Bounds on the magnetization curve of the spin-1/2 Heisenberg antiferromagnet on the square-hexagon-dodecagon lattice, J = (1, 1, 1)

Spins 1/2 sit on the infinite square-hexagon-dodecagon lattice (4.6.12). Its 2D cell has twelve sites (A1 to A12), and A10(−1,1) is A10 shifted by (−1,1) cells. Each cell's 18 bonds form three symmetry classes:
class 1, J₁ = 1: A1–A4, A2–A3, A5–A6, A7–A9, A8–A11, A10–A12 (making dimers)
class 2, J₂ = 1: A1–A2, A3–A4, A5–A11, A6–A8, A7–A10, A9–A12 (making dimers)
class 3, J₃ = 1: A1–A5, A2–A10(−1,1), A3–A8(0,1), A4–A9, A6–A7, A11–A12(−1,0) (making dimers)
H = Σ J Sᵢ·Sⱼ − h Σ Sᶻᵢ counts each bond once, with ħ = 1. Bound the ground-state energy per site e at every h ≥ 0, and the field h* at which all spins become polarized.

Decimal bounds and ranges are rounded outwards (lower ends down, upper ends up). Gaps come from the rounded bounds.

Let c₁, c₂, c₃ be the mean of ⟨S·S⟩ over each class, and m that of ⟨Sᶻ⟩. Then e = (1/2)c₁ + (1/2)c₂ + (1/2)c₃ − hm. A piece with total spin T has Tᶻ ≤ T, so any rising line under its levels, plotted against T, is an operator inequality in Tᶻ. Averaged over the piece's symmetry copies, it holds for these means in any state. S₁, S₂, … are a piece's spins as listed, and a sum of spins shares its letter with its quantum number.

The bond A1–A4 has levels −3/4, 1/4 at T = 0, 1, so c₁ ≥ max[−3/4, 2m − 3/4].
The bond A1–A2 likewise gives c₂ ≥ max[−3/4, 2m − 3/4].
The bond A1–A5 likewise gives c₃ ≥ max[−3/4, 2m − 3/4].
(a) On the three-arm star {A1, A2, A4, A5}, K = S₂+S₃+S₄ and T = S₁+K give S₁·K = (1/2)T(T+1) − (1/2)K(K+1) − 3/8. Its lowest level for each T is −3/4, −5/4, 3/4 at T = 0, 1, 2, and Tᶻ averages to 4m. So
  c₁ + c₂ + c₃ ≥ max[−5/4, 8m − 13/4].
(b) On the square {A1, A3, A2, A4} (opposite corners first), K = S₁+S₂, L = S₃+S₄ and T = K+L give K·L = (1/2)T(T+1) − (1/2)L(L+1) − (1/2)K(K+1). Its lowest level for each T is −2, −1, 1 at T = 0, 1, 2, and Tᶻ averages to 4m. So
  2c₁ + 2c₂ ≥ max[−2, 4m − 2, 8m − 3].

Minimizing e under these, with c₁ ≤ 1/4, c₂ ≤ 1/4, c₃ ≤ 1/4 and |m| ≤ 1/2, gives a broken line:
h | optimal c₁, c₂, c₃ | optimal m | e ≥
0 to 2 | −1/4, −1/2, −1/2 | 1/8 | −5/8 − (1/8)h
2 to 3 | −1/4, −1/4, −1/4 | 1/4 | −3/8 − (1/4)h
above 3 | 1/4, 1/4, 1/4 | 1/2 | 3/8 − (1/2)h
As e is concave in h, and its slope is at least −1/2, only the corners need proof, each by a positive combination of the inequalities:
  h = 0: e = (1/2)(c₁ + c₂ + c₃) ≥ −5/8
  h = 2: e = (1/2)(c₃ − 2m) + (1/2)(c₁ + c₂ − 2m) ≥ −3/8 − 1/2 = −7/8
  h = 3: e = (1/2)(c₁ − 2m) + (1/2)(c₂ − 2m) + (1/2)(c₃ − 2m) ≥ −3/8 − 3/8 − 3/8 = −9/8

Trial states give upper bounds. In the cone state the spins have azimuth 0° at A1, 180° at A2, 0° at A3, 180° at A4, 180° at A5, 0° at A6, 180° at A7, 180° at A8, 0° at A9, 0° at A10, 0° at A11, 180° at A12 in every cell, and one polar angle θ. So e ≤ −(3/8) sin²θ + (3/8) cos²θ − (1/2)h cos θ, which is least at cos θ = (1/3)h, up to 1.
State 1 has each class-1 bond at its lowest level with T = Tᶻ = 0: c₁ = −3/4, c₂ = 0, c₃ = 0 and m = 0, so e ≤ −3/8.
State 2 has all spins up: c₁ = 1/4, c₂ = 1/4, c₃ = 1/4 and m = 1/2, so e ≤ 3/8 − (1/2)h.

The pieces are added one at a time below. Gaps are relative to 0.375, the size of the trial energy at h = 0. The last column is what the inequalities allow once e is at most the trial energy, before that is rounded.
h | e ≥ from bonds | with (a) | with (b) | e ≤ | gap | m over its saturated value
0 | −1.125 | −0.625 | −0.625 | −0.375 (state 1) | 67% | ≤ 0.50
0.5 | −1.125 | −0.709 | −0.688 | −0.395 (cone) | 78% | ≤ 0.59
1 | −1.125 | −0.792 | −0.750 | −0.458 (cone) | 78% | ≤ 0.67
1.5 | −1.125 | −0.875 | −0.813 | −0.562 (cone) | 67% | ≤ 0.75
2 | −1.125 | −0.959 | −0.875 | −0.708 (cone) | 45% | 0.08 to 0.84
2.5 | −1.125 | −1.042 | −1.000 | −0.895 (cone) | 28% | 0.21 to 0.92

Above h = 3 the lower bound equals the polarized state's energy, so h* ≤ 3. The cone is lower than that state up to h = 3. So h* = 3 exactly.